The spinless Salpeter equation for a particle of mass 1 in a power plus a logarithm

In the continuum in three dimensions (ħ = c = 1), H = √(p² + 1) + V(r), with V = r + ln r. Bound the lowest level E for ℓ = 0, 1 and 2. Gaps are relative to the kinetic energy, without the rest mass.

Bounds are rounded outwards (lower ones down, upper ones up). Gaps and other percentages come from the printed numbers.

Two local substitutes for the root give lower bounds. One is Herbst's inequality, which in the sector ℓ is |p| ≥ C/r with C = 2Γ(ℓ/2 + 1)²/Γ(ℓ/2 + ½)². It's applied after √(p² + 1) ≥ s|p| + √(1 − s²) for any s in [0, 1]. The other uses that the square root is operator monotone: for any φ(r), 1 + p² ≥ M = 1 + φ′ + (2ℓ + 2)φ/r − φ², so H ≥ V + √M if M ≥ 0. From above, the root lies below each tangent (1 + p² + μ²)/(2μ), which gives a Schrödinger operator, and Ritz's method can take it exactly in momentum space. All bounds are proved in interval arithmetic. Brackets show the gap to the best bound on the other side.

For ℓ = 0, where the kinetic energy is about 1.19 (uncertified):
- With C = 2/π and s = 0.86, V + 0.86C/r ≥ 0.852, with its minimum at r ≈ 0.39, and the mass adds about 0.510, so E ≥ 1.36 (78%).
- φ = 4/(2 + r) gives M = 1 + 8/(r(2 + r)) − 20/(2 + r)² and E ≥ 1.85 (37%), tightest at r ≈ 0.52.
- φ = 6.07/(2 + r) − 2.46e^(−2r) gives M = 1 + 12.14/(r(2 + r)) − 42.9149/(2 + r)² − 4.92e^(−2r)/r + 4.92e^(−2r) + 29.8644e^(−2r)/(2 + r) − 6.0516e^(−4r) and E ≥ 2.17 (9.9%), tightest at r ≈ 0.52.
- The best φ solves a Klein–Gordon problem: a validated node count shows 1 + p² ≥ max(2.206 − V, 0)², so E ≥ 2.206 (6.9%).
- The nonrelativistic tangent μ = 1 adds 1 to the level of p²/2 + V, at most 1.8289, so E ≤ 2.829 (52%).
- The tangent μ = 2.2 adds about 1.3273 to the level of p²/4.4 + V, at most 1.1038, so E ≤ 2.432 (19%).
- The radial function e^(−2.2r) has ⟨V⟩ ≈ 0.1230 and ⟨p²⟩ = 4.84, so Jensen's inequality would put its kinetic term below 2.4167. Its momentum density, ∝ p²/(p² + 4.84)⁴, gives about 2.1761, so E ≤ 2.300 (7.9%).
- Polynomials of 4, 6 and 8 terms times e^(−3r) give E ≤ 2.28755, 2.28753 and 2.28753 (1.7 s).
So 2.206 ≤ E ≤ 2.28753, a gap of 6.9%. The last Ritz step gained under 0.1% of that.

For ℓ = 1, where the kinetic energy is about 1.46 (uncertified):
- With C = π/2 and s = 0.9, V + 0.9C/r ≥ 2.343, with its minimum at r ≈ 0.79, and the mass adds about 0.436, so E ≥ 2.77 (43%).
- φ = 12/(5 + r) gives M = 1 + 48/(r(5 + r)) − 156/(5 + r)² and E ≥ 3.15 (17%), tightest at r ≈ 0.91.
- φ = 13.8/(5 + r) − 2.5e^(−2r) gives M = 1 + 55.2/(r(5 + r)) − 204.24/(5 + r)² − 10e^(−2r)/r + 5e^(−2r) + 69e^(−2r)/(5 + r) − 6.25e^(−4r) and E ≥ 3.299 (6.4%), tightest at r ≈ 0.95.
- The best φ gives E ≥ 3.354 (2.6%).
- The nonrelativistic tangent μ = 1 adds 1 to the level of p²/2 + V, at most 3.0901, so E ≤ 4.091 (50%).
- The tangent μ = 2.5 adds 1.45 to the level of p²/5 + V, at most 2.0533, so E ≤ 3.504 (10%).
- The radial function r e^(−2.5r) has ⟨V⟩ ≈ 0.8967 and ⟨p²⟩ = 6.25, so Jensen's inequality would put its kinetic term below 2.6926. Its momentum density, ∝ p⁴/(p² + 6.25)⁶, gives about 2.5082, so E ≤ 3.405 (3.5%).
- Polynomials of 4, 6 and 8 terms times r e^(−2.5r) give E ≤ 3.39191, 3.39183 and 3.39182 (1.7 s).
So 3.354 ≤ E ≤ 3.39182, a gap of 2.6%. The last Ritz step gained under 0.1% of that.

For ℓ = 2, where the kinetic energy is about 1.70 (uncertified):
- With C = 8/π and s = 0.92, V + 0.92C/r ≥ 3.324, with its minimum at r ≈ 1.1, and the mass adds about 0.392, so E ≥ 3.71 (29%).
- φ = 15/(5 + r) gives M = 1 + 90/(r(5 + r)) − 240/(5 + r)² and E ≥ 3.99 (12%), tightest at r ≈ 1.3.
- φ = 4.3/(5 + r) + 7.04r/(4 + r²) gives M = 1 + 25.8/(r(5 + r)) + 49.28/(4 + r²) − 22.79/(5 + r)² − 60.544r/((5 + r)(4 + r²)) − 63.6416r²/(4 + r²)² and E ≥ 4.154 (2.7%), tightest at r ≈ 0.73 and 1.2.
- The best φ gives E ≥ 4.176 (1.4%).
- The nonrelativistic tangent μ = 1 adds 1 to the level of p²/2 + V, at most 4.0659, so E ≤ 5.066 (52%).
- The tangent μ = 2.7 adds about 1.5352 to the level of p²/5.4 + V, at most 2.7583, so E ≤ 4.294 (6.9%).
- The radial function r² e^(−2.7r) has ⟨V⟩ ≈ 1.4827 and ⟨p²⟩ = 7.29, so Jensen's inequality would put its kinetic term below 2.8793. Its momentum density, ∝ p⁶/(p² + 7.29)⁸, gives about 2.7290, so E ≤ 4.212 (2.1%).
- Polynomials of 4, 6 and 8 terms times r² e^(−4r) give E ≤ 4.19922, 4.19912 and 4.19912 (1.8 s).
So 4.176 ≤ E ≤ 4.19912, a gap of 1.4%. The last Ritz step gained under 0.1% of that.

The step from ℓ = 0 to ℓ = 1 is therefore between 1.06 and 1.19.